Quantum free energy of scalar vibrations on a three-dimensional net with coordination 2 and 6 at T = 1/8

The infinite net has sites A and B in each cell (r₁,r₂,r₃). The bonds are A–B, A–B(−1,0,0), B–B(0,1,0), B–B(0,0,1) and their translates, where a bare letter means cell 0. Each site has one displacement u, with mass 2 on A and 1 on B and a pinning energy (1/2)u². Bonds have energy ½κ(u − u′)², with κ = 1 on every bond. With ħ and Boltzmann's constant 1, bound W, the excess of the quantum over the classical free energy per mode.

Bounds are rounded outwards (lower ones down, upper ones up), and the gaps between them come from the printed numbers.

W is the mean of g = T ln(sinh y/y), y = 4√x, over the eigenvalues x = ω² of D, the matrix of force constants with each row divided by the mass of its site. As a sum of T ln(1 + x/ν²) over Matsubara frequencies ν, g(x) has derivatives of alternating sign. The absolute entries of D map the site weights (1, 4) to (11/2, 46), at most 23/2 times as much, so x ≤ 23/2, and pinning gives x ≥ 1/2.

Site A has two springs to mass 1, so Dᵢᵢ = 3/2 and (D²)ᵢᵢ = (3/2)² + 2×1/2 = 13/4.
Site B has two springs to mass 2 and four springs to mass 1, so Dᵢᵢ = 7 and (D²)ᵢᵢ = 7² + 2×1/2 + 4×1 = 54.

For k = 0, 1, …, the moments mₖ = ⟨xᵏ⟩ begin 1, 17/4, 229/8, 3647/16, 62145/32, 1103567/64, 20219449/128, 379909015/256. The means of (23/2 − x)xᵏ begin 29/4, 81/4, 405/4, 2717/4, 40721/8, 161331/4. Those of (x − 1/2)xᵏ begin 15/4, 53/2, 1709/8, 29249/16, 520711/32, 9557941/64, and with both factors 133/8, 729/8, 5029/8, 9501/2.

A Gauss, Radau or Lobatto rule replaces the spectrum by a few weighted nodes with the same moments up to order K, fixing none, one or both ends of x's range as nodes. The others are the roots of a polynomial that is orthogonal under the weight which vanishes at those ends. The rule integrates a Hermite interpolant of g, whose remainder has one sign, so rules with a node at 1/2 give lower bounds and the others upper bounds.
K = 1: Lobatto gives (29/44) g(1/2) + (15/44) g(23/2) ≈ 0.090 + 0.437, so W ≥ 0.527.
   Gauss gives g(17/4), so W ≤ 0.681.
K = 2: Radau gives (169/394) g(1/2) + (225/394) g(106/15) ≈ 0.0586 + 0.5408, so W ≥ 0.599.
   Radau gives (841/1010) g(81/29) + (169/1010) g(23/2) ≈ 0.426 + 0.215, so W ≤ 0.641.
K = 3: Lobatto gives 0.3557 g(1/2) + 0.5545 g(729/133) + 0.08980 g(23/2) ≈ 0.0486 + 0.4460 + 0.1152, so W ≥ 0.609.
   Gauss, from the roots of 338x² − 3401x + 4779, gives 0.61684 g(1.6885) + 0.3832 g(8.374) ≈ 0.2202 + 0.4039, so W ≤ 0.625.
K = 4: Radau, from the roots of 6326x² − 76427x + 179713, gives 0.25147 g(1/2) + 0.44416 g(3.198) + 0.30437 g(8.884) ≈ 0.0343 + 0.2494 + 0.3329, so W ≥ 0.6166.
   Radau, from the roots of 1296x² − 11497x + 14013, gives 0.5602 g(1.459) + 0.39753 g(7.4124) + 0.04227 g(23/2) ≈ 0.1795 + 0.3881 + 0.0542, so W ≤ 0.6218.
K = 5: Lobatto, from the roots of 137416x² − 1388391x + 2414075, gives 0.1710 g(1/2) + 0.4391 g(2.232) + 0.3581 g(7.872) + 0.03179 g(23/2) ≈ 0.0233 + 0.1918 + 0.3631 + 0.0408, so W ≥ 0.6190.
   Gauss, from the roots of 143920x³ − 2501426x² + 11907957x − 11810263, gives 0.52223 g(1.3398) + 0.31912 g(6.2657) + 0.15865 g(9.7751) ≈ 0.1569 + 0.2799 + 0.1842, so W ≤ 0.6210.

Gaps are relative to the last row's midpoint, W ≈ 0.621, and some odd K are skipped.
K | W ≥ | W ≤ | gap/W
6 | 0.62028 | 0.62082 | 0.087%
7 | 0.62055 | 0.62076 | 0.034%
8 | 0.620668 | 0.620734 | 0.011%
10 | 0.620702 | 0.620717 | 0.0024%
12 | 0.6207079 | 0.6207110 | 0.00050%
14 | 0.62070959 | 0.62071019 | 9.7×10⁻⁵%
These rules and 16 exact moments took 0.1 s. The Wigner–Kirkwood series begins 17/12 − 229/45 + 16672/405 − 44192/105 ≈ −383.4, with growing terms. At K = 8, knowing only x ≤ 23 gives W ≤ 0.620743, and having no ceiling W ≤ 0.620751, which multiply the gap by 1.1 and 1.3. A floor of 0 in place of 1/2 gives W ≥ 0.620625, which multiplies it by 1.7.

The derivatives of √x and ln x alternate too, so the K = 14 rules put the zero-point energy per mode at 0.9490925 ≤ ⟨ω⟩/2 ≤ 0.9490978. Applied to T ln(2 sinh y), which includes the classical T ln(ω/T), they give the whole free energy per mode, 0.9490833 ≤ f ≤ 0.9490892.